Is there a bond in the 1sσ state of an electron and the charges 1.2 and 1?

An electron in ℝ³ has H = −½Δ − 1.2/r_A − 1/r_B in atomic units, with A and B fixed R apart. In ξ = (r_A+r_B)/R and η = (r_B−r_A)/R, the level that becomes 1s in the united atom, 1sσ, has axial angular momentum m = 0, no node in ξ and no node in η. With its energy E(R), does W = E + 1.2/R have a well, or dip under its limit at infinite R?

Bounds are rounded outwards (lower ones down, upper ones up), with the well's depth and R²E rounded down, distances after "good to" up, and chords' coefficients to the nearest. The percentage comes from the printed numbers.

At large R, 1sσ becomes A's n = 1 parabolic state with n₁ = 0, n₂ = 0, at −18/25. There W ≈ −18/25 + 1/(5R) (uncertified), which repels at long range through the charges 1 and 0.2 of the fragments.

With E = −2p²/R², 2r_Ar_B(H−E) is the sum of X = −∂(ξ²−1)∂ + p²(ξ²−1) − 2.2Rξ on ξ > 1 and Y = −∂(1−η²)∂ + p²(1−η²) − 0.2Rη on |η| < 1. X's lowest eigenvalue α and Y's lowest β grow with p and cancel at the level, so 1sσ lies above a trial energy exactly when α + β > 0 there. On Laguerre and Legendre series, X and Y are diagonal plus a sum of squares. Dropping the squares beyond a cut gives exact floors under α and β, and zeroing the coefficients beyond it gives ceilings.
An uncertified scan of the curve suggests three distances, and their energies the trial value W = −0.6923, where p² = 0.6R + 0.34615R²:
R = 1.5, p² ≈ 1.6788: α ≥ −1.00 and β ≥ 1.05, so α + β ≥ 0.05.
R = 2, p² ≈ 2.5846: α ≤ −1.5709 and β ≤ 1.5697, so α + β ≤ −0.0012.
R = 2.5, p² ≈ 3.6634: α ≥ −2.131 and β ≥ 2.132, so α + β ≥ 0.001.
So W is under −0.6923 at 2 but above it at 1.5 and 2.5, and has a minimum between. Shorter cuts at N Laguerre and L Legendre terms show how many that takes:
N | L | W(1.5) ≥ | W(2) ≤ | W(2.5) ≥ | well? | time
2 | 2 | −1.63865 | −0.65673 | −1.97636 | undecided | 7 ms
2 | 4 | −0.66548 | −0.69249 | −0.70801 | undecided | 6 ms
2 | 6 | −0.66315 | −0.69265 | −0.69201 | yes | 6 ms
3 | 6 | −0.66277 | −0.69271 | −0.69185 | yes | 6 ms

Closer triples narrow it. W(2.2) is at least 0.00023 under W(2.1) and 0.00035 under W(2.3). W(2.18) is at least 1.9×10⁻⁵ under W(2.16) and 5.5×10⁻⁶ under W(2.2). W(2.186) is at least 5.3×10⁻⁸ under W(2.184) and 1.9×10⁻⁷ under W(2.188). So a minimum lies within 0.002 of 2.186, where W ≤ −0.694.

Here are more enclosures along 1sσ. The kinetic energy T, and W's slope, which the virial theorem gives as −(W+T)/R from unrounded values, are uncertified.
R | E | W + 18/25 | T | slope
1.3 | [−1.550, −1.549] | [0.093, 0.095] | 0.942 | −0.24
1.7 | [−1.388, −1.387] | [0.037, 0.039] | 0.792 | −0.065
2.2 | [−1.240, −1.239] | [0.025, 0.027] | 0.692 | 0.00088
2.7 | [−1.134, −1.133] | [0.030, 0.032] | 0.653 | 0.014
3.5 | [−1.024, −1.023] | [0.038, 0.040] | 0.661 | 0.0057
3.96 | [−0.983, −0.982] | [0.040, 0.042] | 0.679 | 4×10⁻⁵
5.5 | [−0.904, −0.903] | [0.034, 0.036] | 0.713 | −0.0050

To cover the gaps between these points, note that the product RE falls as R grows, with slope −T. So a floor under E at R keeps W ≥ −0.705 inwards as far as (RE + 1.2)/(−0.705):
E(3.96) ≥ −0.983 gives RW ≥ −2.69268, good to 3.82.
E(3.82) ≥ −0.994 gives RW ≥ −2.59708, good to 3.69.
E(3.69) ≥ −1.006 gives RW ≥ −2.51214, good to 3.57.
E(3.57) ≥ −1.017 gives RW ≥ −2.43069, good to 3.45.
E(3.45) ≥ −1.029 gives RW ≥ −2.35005, good to 3.34.
E(3.34) ≥ −1.042 gives RW ≥ −2.28028, good to 3.24.
E(3.24) ≥ −1.054 gives RW ≥ −2.21496, good to 3.142.
E(3.142) ≥ −1.066 gives RW ≥ −2.149372, good to 3.049.
E(3.049) ≥ −1.079 gives RW ≥ −2.089871, good to 2.965.
E(2.965) ≥ −1.091 gives RW ≥ −2.034815, good to 2.887.
In all, 48 steps reach 0, the shortest 0.032 long at R = 2.21. W ≥ −0.6965 takes 113 steps (0.5 s). W ≥ −0.6944 takes 297 steps (1.3 s).

As the lowest level of its symmetry, 1sσ also has a concave R²E, since in lengths scaled by R it is the minimum of expectation values that are linear in R. So its chords are floors. W ≥ −0.6965 takes 9 chords, among them (coefficients rounded)
1.5 to 1.7: R²E from −3.2912 to −4.01, so W ≥ 2.0998/R² − 2.394/R ≥ −0.6817
1.7 to 2: R²E from −4.01 to −5.171, so W ≥ 2.569/R² − 2.67/R ≥ −0.6938
2 to 2.2: R²E from −5.171 to −5.999, so W ≥ 3.109/R² − 2.94/R ≥ −0.6951
2.2 to 2.5: R²E from −5.999 to −7.324, so W ≥ 3.71767/R² − 3.21667/R ≥ −0.6958
2.5 to 3: R²E from −7.324 to −9.768, so W ≥ 4.896/R² − 3.688/R ≥ −0.6946
The closer floor −0.69405 takes 17 chords.

So the least W for R ≤ 3.96 is in [−0.69405, −0.694], a gap of 0.34% of the depth 0.0145 that comes next. Leaving the well outwards costs at least 0.0145 hartree, as W(3.96) ≥ −0.6795. Its bottom is at least 0.025 above −18/25, so this well is only metastable.